Four estimates tested against bounds for the three-state quantum Potts model on a square

The bonds ⟨ij⟩ are 1–2, 1–4, 2–3, 3–4. Each site has one of three colours. A bond with equal colours has energy J, and each change of one site's colour has amplitude −h. On which side of the lowest eigenvalue E₀ do the usual estimates from three moments of a state φ fall?
  J = 2; h = 1; φ is built from a configuration of lowest energy

Bounds are rounded outwards (lower ones down, upper ones up), while estimates and Ritz values are rounded to the nearest. Percentages come from the rounded numbers as printed.

No off-diagonal element is positive, so by Perron–Frobenius some ground state is nonnegative and has every symmetry. Up to the site permutations (1 2 3 4) and (1 3), and renaming the colours, the amplitudes (with their weights) are ψ₁ on AAAA (3), ψ₂ on AAAB (24), ψ₃ on AABB (12), ψ₄ on AABC (24), ψ₅ on ABAB (6), ψ₆ on ABAC (12). The weight w counts the configurations that share an amplitude. H is symmetric for the squared norm Σ wψ², and ⟨H⟩ = Σ wψ(Hψ)/Σ wψ². On the amplitudes, H acts as
  (Hψ)₁ = 8ψ₁ − 8ψ₂
  (Hψ)₂ = −ψ₁ + 3ψ₂ − 2ψ₃ − 2ψ₄ − ψ₅ − ψ₆
  (Hψ)₃ = −4ψ₂ + 4ψ₃ − 4ψ₄
  (Hψ)₄ = −2ψ₂ − 2ψ₃ − 2ψ₆
  (Hψ)₅ = −4ψ₂ − 4ψ₆
  (Hψ)₆ = −2ψ₂ − 4ψ₄ − 2ψ₅

φ = (0, 0, 0, 0, 1, 0) has Hφ = (0, −1, 0, 0, 0, −2) and H²φ = (8, −1, 4, 6, 12, 2). Its means of H, H² and H³ are 0/6, 72/6, −24/6, so its energy is η = 0, with variance σ² = 12 and third central moment κ = −4. In the span of φ and Hφ, the Ritz values are η + y ± √(y² + σ²) with y = κ/(2σ²), here −1/6 ± √(1/36 + 12) ≈ −3.635, 3.301, and φ's squared overlap with the lower state is p = [1 + y/√(y² + σ²)]/2 ≈ 0.476.

For any positive ψ, the lowest level is a weighted average of the entry-by-entry ratios Hψ/ψ, as the overlap of ψ with that nonnegative ground state shows. So the least ratio is a lower bound (Barta), while ⟨H⟩ is an upper bound. ψ = (16, 27, 25, 35, 53, 51) gives Hψ = (−88, −159, −148, −206, −312, −300), with ratios of about −5.5, −5.89, −5.92, −5.89, −5.89, −5.88. The least gives E₀ ≥ −5.92, and ⟨H⟩ = (−4224 − 103032 − 44400 − 173040 − 99216 − 183600)/(768 + 17496 + 7500 + 29400 + 16854 + 31212) ≤ −5.8850.

Hence −5.92 ≤ E₀ ≤ −5.8850, a gap of 0.59% of the trial energy's depth below the best unsymmetrized configuration (at 0). Numerically (uncertified) E₀ ≈ −5.8851, so the lower bound has over 99% of the slack.

Set against that enclosure, the estimates from φ (with the Ritz values and p unrounded) are
  Weinstein, η − σ: −3.464, above E₀
  Temple, η − σ²/(β − η) with the upper Ritz value for β: −3.635, above E₀
  Davidson, which multiplies the lower Ritz value's gain on η by 2 − p: −5.540, above E₀
  connected moments, η − σ⁴/κ: 36.000, above E₀
Temple's formula has returned the lower Ritz value, an upper bound: it needs a β that is at most the second level. Weinstein's interval η ± σ always holds some level, but here not the lowest.